Choosing moments to bound the energy of a C₁₁H₁₁ radical with one hexagon in the Hubbard model

The molecule is C₁₁H₁₁, with the SMILES [CH2]C(=C)C1=CC(=C)C=CC1=C. Its 11 carbons, numbered in that order, have one π orbital each, and the 11 bonds are 1–2–3, 4–5–6–7, 8–9–10–11, 2–4, 4–10 and 6–8. The Hamiltonian is H = −t Σ hᵢⱼ + U Σ nᵢ↑nᵢ↓, where hᵢⱼ = Σσ (c†ᵢσ cⱼσ + h.c.) hops along a bond. Here t = 1 and U = 6, so energies are in units of t.

E₀ is the lowest energy of this finite lattice model with 11 π electrons. Which of 11 families of constraints raise a lower bound on it most cheaply?

Bounds are rounded outwards (lower ones down, upper ones up), and in the table of candidates, shares between 1.5% and 2% are rounded down. Unless stated otherwise, gaps and percentages come from the printed numbers.

The Hückel levels are ±2.305, ±1.694, ±1.414, ±0.853, ±0.300 and 0, so 11 free electrons leave an open shell, with one in the orbital at 0, at a total of −13.13. With the interaction, the best determinant found gives E₀ ≤ −3.531, and a Lanczos vector of spin 1/2 over 213,444 determinants gives E₀ ≤ −4.464. Their difference, 0.933, serves as the correlation energy.

A ground state chosen with total Sᶻ = ½ makes the matrix ⟨A†B⟩ positive semidefinite for A, B in any list of operators, and has ⟨A†(Σnᵢ − 11)⟩ = ⟨A†(Sᶻ − ½)⟩ = 0, so the least ⟨H⟩ under these conditions is a lower bound. The first list has 1, cᵢσ, nᵢ, nᵢ↑nᵢ↓, cᵢ↑cᵢ↓, the spins Sᵢ and their adjoints. Averaging over particle–hole conjugation and the symmetry (1↔3) leaves 387 unknown moments, and the bound is −13.133, which up to rounding is no better than dropping the interaction. No state has the optimal moments found. They make atom 2 empty, single and double with probabilities p₀ = 0.000, p₁ = 1.000 and p₂ = 0.000, for which Cauchy–Schwarz limits √(⟨h₁₂⟩² + ⟨h₂₃⟩² + ⟨h₂₄⟩²) to √(8p₁)(√p₀ + √p₂) = 0.00, yet they have √(1.310² + 1.310² + 0.733²) = 1.99.

At atom 2 the equations of motion are
  [c₂↑, H] = −c₁↑ − c₃↑ − c₄↑ + 6n₂↓c₂↑,
  [n₂↓c₂↑, H] = 6n₂↓c₂↑ − (n₂↓c₁↑ − S⁻₂c₁↓ + c†₁↓c₂↑c₂↓) − (n₂↓c₃↑ − S⁻₂c₃↓ + c†₃↓c₂↑c₂↓) − (n₂↓c₄↑ − S⁻₂c₄↓ + c†₄↓c₂↑c₂↓).
They suggest some of these 11 candidates, each taken together with adjoints, spin-rotated images and i ↔ j:
- Hubbard operators: nᵢ↓cᵢ↑ on the 11 atoms
- bond hops: c†ᵢσ cⱼσ′ on the 11 bonds
- bond pairs: cᵢσ cⱼσ′ on the 11 bonds
- spin-dressed electrons: Sᶻᵢcⱼ↑ + S⁻ᵢcⱼ↓ on the 11 bonds
- pair-dressed holes: c†ⱼ↓cᵢ↑cᵢ↓ on the 11 bonds
- electron triples: cᵢ↑cᵢ↓cⱼ↑ on the 11 bonds
- distant spin dressings: Sᶻᵢcₖ↑ + S⁻ᵢcₖ↓ on the 15 pairs i, k two bonds apart
- distant charge dressings: nᵢcₖ↑ on the 15 pairs i, k two bonds apart
- two-site density matrices: ρ ⪰ 0 on the 11 bonds
- three-site density matrices: ρ ⪰ 0 on the 15 connected triples
- stationarity conditions: ⟨[H, A†B]⟩ = 0, true of any eigenstate, for A and B of the form cᵢ↑ or nᵢ↓cᵢ↑

Each round tries every candidate left. The table gives the share of the remaining gap that it closes, and in brackets the moments that it adds. Of those that close at least 2% and a third of the round's largest share, the best per added moment is kept. A row ends when its family is kept, and too large means over 3500 moments. We stop after five rounds. Figures for sets whose bounds aren't printed use unrounded values.

candidate | round 1 | round 2 | round 3 | round 4 | round 5
Hubbard operators | 87% (137) | 77% (107)
bond hops | 84% (592) | 74% (572) | 6% (572) | 17% (504) | 1% (417)
bond pairs | 62% (239) | 43% (219) | 0% (219) | 0% (205) | 0% (205)
spin-dressed electrons | 0% (389) | 43% (359) | 57% (521)
pair-dressed holes | 56% (339) | 23% (319) | 7% (481) | 3% (777) | 6% (1155)
electron triples | 0% (244) | 14% (224) | 0% (224) | <0.1% (210) | 0% (210)
distant spin dressings | 0% (577) | 22% (577) | 23% (755) | 57% (1250)
distant charge dressings | 3% (571) | 4% (571) | 2% (716) | 1% (1192) | too large
two-site density matrices | 45% (30)
three-site density matrices | 81% (1242) | 66% (1212) | 23% (1171) | 44% (994) | 3% (913)
stationarity conditions | 0% (181) | 1% (171) | 1% (130) | 1.5% (130) | 1% (130)

round | added | moments | largest block | seconds for the kept set | E₀ ≥ | gap/correlation energy
1 | two-site density matrices | 417 | 20 | 0.3 | −9.246 | 513%
2 | Hubbard operators | 524 | 20 | 0.4 | −5.575 | 119%
3 | spin-dressed electrons | 1045 | 40 | 1.1 | −4.947 | 52%
4 | distant spin dressings | 2295 | 67 | 6.5 | −4.674 | 23%
5 | pair-dressed holes | 3450 | 87 | 16 | −4.661 | 21%

The spin-dressed electrons work together with the two-site density matrices: they raise the bound by under 0.001 in round 1, but by 2.033 in round 2. Once the Hubbard operators are in, the gain from bond hops falls from 3.515 to 0.071. Leaving one family out of the final set multiplies its gap by 1.04 (two-site density matrices), 9.2 (Hubbard operators), 4.1 (spin-dressed electrons), 2.4 (distant spin dressings) and 1.07 (pair-dressed holes).

Here are some uncertified moments of the optima found, beside the symmetry-averaged trial state's. Some spin correlations are left out.

moment | round 1 | round 2 | round 5 | trial state
⟨n₁↑n₁↓⟩ | 0.047 | 0.030 | 0.032 | 0.032
⟨n₂↑n₂↓⟩ | 0.048 | 0.082 | 0.076 | 0.074
⟨n₄↑n₄↓⟩ | 0.046 | 0.074 | 0.076 | 0.074
⟨n₅↑n₅↓⟩ | 0.046 | 0.055 | 0.061 | 0.060
⟨n₆↑n₆↓⟩ | 0.052 | 0.082 | 0.078 | 0.076
⟨n₇↑n₇↓⟩ | 0.045 | 0.029 | 0.034 | 0.037
⟨n₈↑n₈↓⟩ | 0.053 | 0.058 | 0.062 | 0.060
⟨h₁₂⟩ | 1.108 | 0.875 | 0.783 | 0.793
⟨h₂₄⟩ | 1.094 | 0.738 | 0.595 | 0.516
⟨h₄₅⟩ | 1.129 | 0.846 | 0.917 | 0.905
⟨h₄,₁₀⟩ | 1.124 | 0.759 | 0.644 | 0.580
⟨h₅₆⟩ | 1.140 | 0.823 | 0.706 | 0.615
⟨h₆₇⟩ | 1.043 | 0.870 | 0.816 | 0.899
⟨h₆₈⟩ | 1.222 | 0.813 | 0.665 | 0.594
⟨S₁·S₂⟩ | – | – | −0.384 | −0.398
⟨S₂·S₄⟩ | – | – | −0.199 | −0.160
⟨S₄·S₅⟩ | – | – | −0.447 | −0.460
⟨S₄·S₁₀⟩ | – | – | −0.218 | −0.200
⟨S₅·S₆⟩ | – | – | −0.271 | −0.232
⟨S₆·S₇⟩ | – | – | −0.413 | −0.481

With the multipliers checked in interval arithmetic, the families kept give −4.661 ≤ E₀ ≤ −4.464. For other values of U, here is the bracket with the first list and Hubbard operators, and the share of it that one more family closes.

U | 1 | 2 | 4 | 8 | 16
E₀ ≤ | −10.743 | −8.805 | −6.079 | −3.480 | −1.813
E₀ ≥ | −10.947 | −9.334 | −7.062 | −4.558 | −2.561
bond hops | 0.2% | 2% | 4% | 3% | 3%
bond pairs | 0% | 0% | 0% | 0% | 1%
spin-dressed electrons | 59% | 59% | 56% | 57% | 61%
pair-dressed holes | 12% | 8% | 6% | 4% | 3%
electron triples | 0% | 0% | 0% | 0% | 0%
distant spin dressings | 55% | 44% | 30% | 18% | 10%
distant charge dressings | 20% | 11% | 4% | 1% | 0.2%
two-site density matrices | 1% | 0% | 0% | 0.1% | 1%
three-site density matrices | 24% | 19% | 20% | 26% | 32%
stationarity conditions | 0.2% | 0.2% | 1% | 1% | 2%